Positive kernels for the spin-½ chain with XX couplings (1/r)(1/2)^(r − 1)

Each site n ∈ ℤ has a spin Sₙ of length ½ (ħ = 1), and

H = Σₙ Σᵣ J(r) (SˣₙSˣₙ₊ᵣ + SʸₙSʸₙ₊ᵣ),

with J(r) = (1/r)(1/2)^(r − 1) for every r ≥ 1. Bound the ground-state energy per site, e, with no cut-off on the range.

Bounds are rounded outwards (lower ones down, upper ones up), and each term of a lower bound, such as the self-energy, is rounded down. Gaps and percentages come from the printed numbers.

For a block of ℓ adjacent spins with total spin T, let Q(ℓ) = (Tˣ)² + (Tʸ)² ≥ 0. Summed over positions, it holds each pair at distance r < ℓ with weight 2(ℓ − r), and each [(Sˣₙ)² + (Sʸₙ)²] with weight ℓ. Since J = 1, 1/4, 1/12, 1/32, 1/80, 1/192, … is convex, the numbers a(ℓ) = [J(ℓ − 1) − 2J(ℓ) + J(ℓ + 1)]/2 are positive: a(4) = 1/60, a(5) = 11/1920, a(6) ≈ 0.00216, a(7) ≈ 0.000860, …. Per site, the sum of a(ℓ)Q(ℓ) over ℓ ≥ 4 is ½G(0) [(Sˣₙ)² + (Sʸₙ)²] + Σᵣ G(r) [SˣₙSˣₙ₊ᵣ + SʸₙSʸₙ₊ᵣ], where G equals J for r ≥ 3 and continues inwards along a straight line, G(2) = 13/96, G(1) = 3/16 and G(0) = 23/96. G is called a positive kernel because this operator is nonnegative. Odd blocks have half-integer spin and Q ≥ 1/2, so it is even at least (1/2)[a(5) + a(7) + …] ≥ 0.0033.

Taking that operator out of H leaves J − G = 13/16 at r = 1 and 11/96 at r = 2, and the self-energy −(23/192) [(Sˣₙ)² + (Sʸₙ)²] = −23/384. Apart from that constant, this is the sum of the translates of

K = (13/32) (Sˣ₁Sˣ₂ + Sʸ₁Sʸ₂ + Sˣ₂Sˣ₃ + Sʸ₂Sʸ₃) + (11/96) (Sˣ₁Sˣ₃ + Sʸ₁Sʸ₃),

and so at least K's lowest level per site. The sectors of K begin at −0.26004 for total Sᶻ = ±½ (3 states) and 0 for ±3/2 (1). So e ≥ −0.2601 − 0.0599 + 0.0033 = −0.3167.

A matrix-product state of bond dimension 24, with blocks of over 49 spins bounded piecewise by Cauchy–Schwarz, gives e ≤ −0.2819. It has ⟨Q(4)⟩ = 0.50, ⟨Q(5)⟩ = 0.65, ⟨Q(6)⟩ = 0.61, ⟨Q(7)⟩ = 0.73 and ⟨Q(12)⟩ = 0.86. Its Σ a(ℓ)[⟨Q(ℓ)⟩ − min Q(ℓ)] over 4 ≤ ℓ ≤ 49 is 0.011, which is 32% of the gap from −0.2819 down to −0.3167.

Using only blocks with ℓ ≥ 6 gives G(0), …, G(4) ≈ 0.0490, 0.0417, 0.0344, 0.0271, 0.01979, so J − G ≈ 0.9583, 0.2156, 0.0562, 0.0115. Sharing each remaining term unevenly among its copies on five spins gives

K = 0.2 (Sˣ₁Sˣ₂ + Sʸ₁Sʸ₂) + 0.27915 (Sˣ₂Sˣ₃ + Sʸ₂Sʸ₃) + 0.27915 (Sˣ₃Sˣ₄ + Sʸ₃Sʸ₄) + 0.2 (Sˣ₄Sˣ₅ + Sʸ₄Sʸ₅) + 0.1 (Sˣ₁Sˣ₃ + Sʸ₁Sʸ₃) + 0.0156 (Sˣ₂Sˣ₄ + Sʸ₂Sʸ₄) + 0.1 (Sˣ₃Sˣ₅ + Sʸ₃Sʸ₅) + 0.0281 (Sˣ₁Sˣ₄ + Sʸ₁Sʸ₄) + 0.0281 (Sˣ₂Sˣ₅ + Sʸ₂Sʸ₅) + 0.0115 (Sˣ₁Sˣ₅ + Sʸ₁Sʸ₅).

The sectors of K begin at −0.28471 for total Sᶻ = ±½, −0.199 for ±3/2 and 0 for ±5/2. So e ≥ −0.2848 − 0.0123 (self-energy) + 0.0005 (odd blocks) − 0.0001 (rounding of the couplings) = −0.2967.

Below, couplings that fit in a cluster are bounded by minimizing over density matrices with equal left and right marginals. The longer ones are each set to their least value, −0.5 J(r), or absorbed in a kernel that equals J at those distances. It is the straight line, or an optimized one that may hold any squares of weighted sums of 25 adjacent spins and reweight the odd blocks. A gap is the distance to −0.2819 as a fraction of |e| ≈ 0.2819.

spins | ΣJ beyond the cluster | bond by bond | gap | straight line | gap | optimized | gap | its time
3 | 0.14 | −0.365 | 29% | −0.3166 | 12% | −0.316 | 12% | 0.09 s
4 | 0.053 | −0.353 | 25% | −0.316 | 12% | −0.315 | 12% | 0.1 s
5 | 0.022 | −0.305 | 8.2% | −0.2963 | 5.1% | −0.296 | 5.0% | 0.1 s
6 | 0.0092 | −0.303 | 7.5% | −0.296 | 5.0% | −0.296 | 5.0% | 0.2 s
7 | 0.0040 | −0.2911 | 3.3% | −0.2896 | 2.7% | −0.2895 | 2.7% | 0.3 s
8 | 0.0018 | −0.2907 | 3.1% | −0.2895 | 2.7% | −0.2895 | 2.7% | 3 s

Altogether −0.2895 ≤ e ≤ −0.2819. The lower bound comes from the table's optimized entry for eight spins, by a separate certificate that is not printed. On eight spins the optimized kernel leaves a gap of 0.0076, 1.2 times smaller than the 0.0088 from bounding far bonds one by one. The kernels there, and the uncertified means of SˣₙSˣₙ₊ᵣ + SʸₙSʸₙ₊ᵣ, are:

r | J | straight-line G | optimized G | mean with the optimized G | in the trial state
0 | – | 0.00532 | 0.00605 | – | –
1 | 1.0 | 0.00477 | 0.00526 | −0.323 | −0.315
2 | 0.25 | 0.00423 | 0.00475 | 0.176 | 0.166
3 | 0.083 | 0.00369 | 0.00404 | −0.162 | −0.137
4 | 0.031 | 0.00315 | 0.00348 | 0.143 | 0.109
5 | 0.013 | 0.00260 | 0.00288 | −0.162 | −0.097
6 | 0.0052 | 0.00206 | 0.00224 | 0.176 | 0.084
7 | 0.0022 | 0.00152 | 0.00168 | −0.323 | −0.077